An electron in a nanocrystal of tetrahedral symmetry with 26 facets

In nm, the crystal is cut out by x ≤ 4, x + y ≤ 7, x + y − z ≤ 7 and x + y + z ≤ 10, with their images under permutations of x, y and z and changes of two signs. Bound the lowest eigenvalue λ of the continuum −∇² with hard walls, and the confinement energy 38.1λ/m meV for an effective mass of m = 0.2 electron masses.

Bounds are rounded outwards (lower ones down, upper ones up). Gaps, percentages and energies in meV come from the printed bounds.

facet | copies | corners | area | distance from (0, 0, 0) | copies×area/distance
x = 4 | 6 | (4, −3, −3), (4, 0, −3), (4, 3, 0), (4, 3, 3), (4, 0, 3), (4, −3, 0) | 27 | 4 | 81/2
x + y = 7 | 12 | (4, 3, 0), (3, 4, 0), (3, 4, 3), (4, 3, 3) | 3√2 | 7√2/2 | 72/7
x + y − z = 7 | 4 | (4, 0, −3), (3, 0, −4), (0, 3, −4), (0, 4, −3), (3, 4, 0), (4, 3, 0) | 11√3 | 7√3/3 | 132/7
x + y + z = 10 | 4 | (4, 3, 3), (3, 4, 3), (3, 3, 4) | √3/2 | 10√3/3 | 3/5

The volume is 216 + 84 + 308/3 + 20/3 = 1228/3, and a ball of that volume has a lower level (Faber–Krahn), so λ ≥ 0.4652. A trial state that is constant on scaled copies of the surface gives λ ≤ π²Σ(area/distance)/(3×volume) ≈ π²×70.243/(3×409.33), at most 0.5646.

The section at height z or −z has the area S = 62 − 2z − z² for 0 ≤ z ≤ 3 and 131 − 34z + 2z² for 3 ≤ z ≤ 4. By Faber–Krahn in the plane it costs at least V = (2.4048255…)²π/S, so the lowest level of −f″ + Vf is a lower bound. With each slab's least V, integrate −f″ + Vf = 0.467f downwards from f(4) = 0:

down to z | largest S | V ≥ | −f′/f
3.75 | 31.63 | 0.574 | 4.01
3.5 | 36.50 | 0.497 | 2.01
3.25 | 41.63 | 0.436 | 1.33
3 | 47.00 | 0.386 | 0.983
2.75 | 48.94 | 0.371 | 0.769
2.5 | 50.75 | 0.357 | 0.622
2.25 | 52.44 | 0.346 | 0.512
2 | 54.00 | 0.336 | 0.425
1.75 | 55.44 | 0.327 | 0.352
1.5 | 56.75 | 0.320 | 0.290
1.25 | 57.94 | 0.313 | 0.234
1 | 59.00 | 0.307 | 0.183
0.75 | 59.94 | 0.303 | 0.136
0.5 | 60.75 | 0.299 | 0.090
0.25 | 61.44 | 0.295 | 0.046
0 | 62.00 | 0.293 | 0.0026

With no node and f still growing at the middle, λ ≥ 0.467. Among states even under x ↔ y and x ↔ −y, Liu's Crouzeix–Raviart bound (13212 faces) puts the first two levels above 0.464 and 0.866. Given the second, Lehmann–Goerisch turns each Ritz upper bound into a lower one, here with polynomials on 132 tetrahedra:

degree | functions | lower | upper | gap/upper | time
2 | 160 | 0.487 | 0.512 | 4.9% | 30 ms
3 | 555 | 0.50075 | 0.50165 | 0.18% | 60 ms
4 | 1336 | 0.50119 | 0.50136 | 0.034% | 0.1 s
6 | 4584 | 0.501282 | 0.501304 | 0.0044% | 0.9 s

With 0.501282 ≤ λ ≤ 0.501304, the energy is 95.4942 to 95.4985 meV, of which Faber–Krahn proves 93% and the slices 93%. The lowest level that is odd under x ↔ y lies in [1.00331, 1.00418], by the same method, so it is 95.63 to 95.81 meV higher.